20 + 10 unequal charges on the sphere S² with the logarithmic repulsion −ln r

30 classical particles lie on the unit sphere in ℝ³: 20 of kind A with charge q = 1 and 10 of kind B with charge q = 2. A pair at chord distance r has the energy qq′ times −ln r. Enclose the lowest total energy E₀.

Bounds are rounded outwards (lower ones down, upper ones up). Unless stated otherwise, gaps come from the printed bounds.

With t = x·y = 1 − r²/2, two unit charges have f(t) = −½ ln(2 − 2t). The zonal polynomials of S² are P₁ = t, P₂ = (3t² − 1)/2, P₃ = (5t³ − 3t)/2, P₄ = (35t⁴ − 30t² + 3)/8, … By the addition theorem, Σ_ij z_i z_j P_k(t_ij) ≥ 0 for any weights z.

First take z = q. Then any h = Σ c_k P_k ≤ f with c₁, c₂, … ≥ 0 gives E₀ ≥ [1600c₀ − 60h(1)]/2, as Σq = 40 and Σq² = 60. That is the Delsarte–Yudin problem for M = 80/3 ≈ 26.667 equal particles. If their low multipoles vanished, a particle's partners would have Σ t^j = M⟨t^j⟩ − 1, with the uniform average ⟨t^j⟩, that is −1, 7.8889, −1, 4.3333, −1, 2.8095, … The best h of degree m touches f at the nodes t of their Gauss or Radau rule, with weights w, and proves 30 Σ w f. The table skips some m, and uses the unrounded t and w.
m | t (w) | f(t) | lower bound
1 | −0.039 (25.67) | −0.3657 | −281.6
2 | −1 (6.38), 0.279 (19.28) | −0.6931, −0.1828 | −238.6
3 | −0.597 (12.71), 0.509 (12.95) | −0.5807, 0.009016 | −218.0
4 | −1 (2.8), −0.327 (12.97), 0.611 (9.9) | −0.6931, −0.4881, 0.1257 | −210.89
5 | −0.789 (6.93), −0.063 (11.17), 0.683 (7.57) | −0.6375, −0.3771, 0.2272 | −207.16
8 | −1 (0.67), −0.810 (4.32), −0.367 (7.25), 0.217 (7.85), 0.738 (5.59) | −0.6931, −0.6433, −0.5028, −0.2242, 0.3227 | −205.246

A single h touches f at the same t for all pairs, whatever their charges. Instead give pairs of the kinds a and b their own h_ab = c_ab + Σ G_k[a, b] P_k ≤ f. If the matrices G_k are positive semidefinite, each multipole term T_k = ½ Σ_ij q_i q_j G_k[a_i, a_j] P_k(t_ij) is nonnegative, and E is a constant plus Σ_pairs qq′(f − h_ab) + Σ T_k. A certificate of degree 4, checked in interval arithmetic, is
h_AA = −0.23026 + 0.6637 P₁ + 0.2851 P₂ + 0.1355 P₃ + 0.0512 P₄
h_AB = −0.23167 + 0.653 P₁ + 0.2714 P₂ + 0.1199 P₃ + 0.0399 P₄
h_BB = −0.23399 + 0.6425 P₁ + 0.2584 P₂ + 0.1064 P₃ + 0.0313 P₄
The G_k pass an exact positivity test, with determinants 1.8×10⁻⁵, 1.2×10⁻⁵, 4.1×10⁻⁵, 1.1×10⁻⁵. The constant is qq′c_ab for each pair, less ½q² Σ_k G_k[a, a] for each particle:
E₀ ≥ 190 × (−0.23026) + 400 × (−0.23167) + 180 × (−0.23399) − 10 × 1.1355 − 20 × 1.0386 = −210.6626.

Semidefinite programs give the best certificates. The middle columns are the dual optimum's nearest shell with at least 0.05 partners, as t (partners), and are uncertified.
degree | A around A | A around B | B around B | lower bound | seconds
1 | −0.013 (19) | −0.039 (20) | −0.067 (9) | −281.6 | 0.07
2 | 0.316 (14.81) | 0.279 (14.46) | 0.24 (7.07) | −238.5 | 0.1
4 | 0.661 (8.54) | 0.608 (6.3) | 0.553 (4.38) | −210.63 | 0.2
6 | 0.78 (5.54) | 0.709 (3.69) | 0.635 (3.46) | −205.37 | 0.3
9 | 0.825 (3.05) | 0.737 (4.68) | 0.632 (2.2) | −204.461 | 0.5
15 | 0.824 (3.16) | 0.744 (4.22) | 0.651 (2.14) | −204.3804 | 0.7
24 | 0.825 (2.66) | 0.744 (5) | 0.65 (1.52) | −204.3786 | 1.5

The best of 800 numerical descents (point group C1) has its nearest pairs in these ranges (up to four in a row).
pairs | t (partners) | energy of all such pairs
A around A | 0.85 to 0.76 (3), 0.6 to −0.5 (12.2), −0.58 to −0.99 (3.8) | −42.9972
A around B | 0.78 to 0.68 (4.4), 0.48 to 0.15 (4.1), 0.06 to −0.05 (1.2), −0.12 to −0.99 (10.3) | −108.8674
B around B | 0.67 to 0.64 (2), 0.24 to 0.16 (2.2), 0.09 to 0.08 (0.4), 0.02 (0.2) | −52.4506
So −204.3786 ≤ E₀ ≤ −204.3152. Relative to the correlation energy (the 55.59 saved over random positions), the gap is 1.7% with a single h of degree 8, and with matrices 139% at degree 1, 61% at 2, 11% at 4, 1.9% at 6, 0.26% at 9, 0.12% at 15 and 0.11% at 24.

From unrounded values, the last gap comes from f − h on AA pairs (21%), f − h on AB pairs (20%), T₉ (9%), T₁₀ (7%) and other terms, each no larger (43% in all). In the degree-24 certificate, the top eigenvectors of G₁, G₂, …, times the charges, weight a B 1.95, 1.85, 1.69, 1.49, 1.22, 0.9, 0.5 times as much as an A, against the charge ratio 2.